Casimir bounds for Fe₇ as an open chain of 7

All 7 sites are Fe³⁺ (s = 5/2). H = Σ J Sᵢ·Sⱼ over 6 bonds (model values, cm⁻¹):
J = 20 on 1–2, 2–3, 3–4, 4–5, 5–6, 6–7
Bound E₀, the lowest of its 279,936 energies, by splitting H into solvable pieces.

Bounds are rounded outwards (lower ones down, upper ones up). Gaps, the slack and its shares come from the printed numbers.

If H is a sum of pieces, E₀ is at least the sum of their lowest eigenvalues. S(A) sums the spins on the sites A, so S(A)² = Σ s(s+1) + 2Σ Sᵢ·Sⱼ. Two such spins of sizes a and b, coupled to c (written a ⊗ b → c), have S(A)·S(B) = [c(c+1) − a(a+1) − b(b+1)]/2. Images are under (1 7)(2 6)(3 5).

Minimizing each bond, E₀ ≥ −6×20×(5/2)×(5/2 + 1) = −1050. That would need S₂·S(1,3) = −2×8.75 = −17.5, below its minimum −15.

A star is a site with some of its neighbours. A linear program shares the couplings among stars:
  20 S₂·S(1,3) ≥ −20×(5/2)×(5 + 1) = −300; likewise S₆·S(5,7)
  20 S₄·S(3,5) ≥ −20×(5/2)×(5 + 1) = −300
So E₀ ≥ −2×300 − 300 = −900.

Any state's mean energy bounds E₀ from above. A collinear state with 2, 4, 6 down satisfies every bond and gives −6×125 = −750. In a coupled state Sᵢ acts as gᵢS(A) (projection theorem), with g = 1 at first. Joining A to B adds the energy K times the product S(A)·S(B), where K = Σ J gᵢgⱼ over the bonds between them:
  Align S(1,3) to 5: g = 1/2.
  Align S(5,7) to 5: g = 1/2.
  S(5,7) with S₆, 5 ⊗ 5/2 → 5/2: product (8.75 − 30 − 8.75)/2 = −15, K = 2×20×(1/2) = 20, energy −300; g scales by (30 − 15)/8.75 = 12/7 and −5/7.
  S(1,3) with S₂, 5 ⊗ 5/2 → 5/2: product (8.75 − 30 − 8.75)/2 = −15, K = 2×20×(1/2) = 20, energy −300; g scales by (30 − 15)/8.75 = 12/7 and −5/7.
  S(1,2,3) with S(5,6,7), 5/2 ⊗ 5/2 → 5: product (30 − 8.75 − 8.75)/2 = 6.25, K = 0, energy 0; g scales by 1/2 and 1/2.
  S(1,2,3,5,6,7) with S₄, 5 ⊗ 5/2 → 5/2: product (8.75 − 30 − 8.75)/2 = −15, K = 2×20×(3/7) = 120/7, energy −1800/7.
So E₀ ≤ −2×300 − 1800/7 = −6000/7, with S = 5/2.

method | certified E₀ | relative gap to −878.21
6 bonds | ≥ −1050.00 | 20%
+ 5 stars | ≥ −900.00 | 2.5%
+ mixtures of S(A)², S(B)², S(A)·S(B) (<0.1 s) | ≥ −900.00 | 2.5%
SDP, ⟨O†O⟩ ≥ 0 for O linear in the spins (12 moments, <0.1 s) | ≥ −1050.01 | 20%
SDP, O quadratic (135 moments, <0.1 s) | ≥ −880.17 | 0.22%
collinear | ≤ −750.00 | 15%
coupled | ≤ −857.14 | 2.4%
matrix-product state (74 multiplets kept, S = 5/2, 1 s) | ≤ −878.21 | 0

Uncertified ⟨Sᵢ·Sⱼ⟩, averaged over images, in the matrix-product state (coupled state in brackets): −7.71 (−7.50) on 1–2, −7.03 (−7.50) on 2–3, −7.21 (−6.43) on 3–4. The last split's slack, −878.21 + 900 = 21.79, divides among its pieces by how far their means in that state (from unrounded correlations) exceed their minima:
piece | mean | minimum | share with images
20 S₄·S(3,5) | −288.3 | −300 | 54%
20 S₂·S(1,3) | −294.93 | −300 | 47%
Rounding makes the shares total 101%.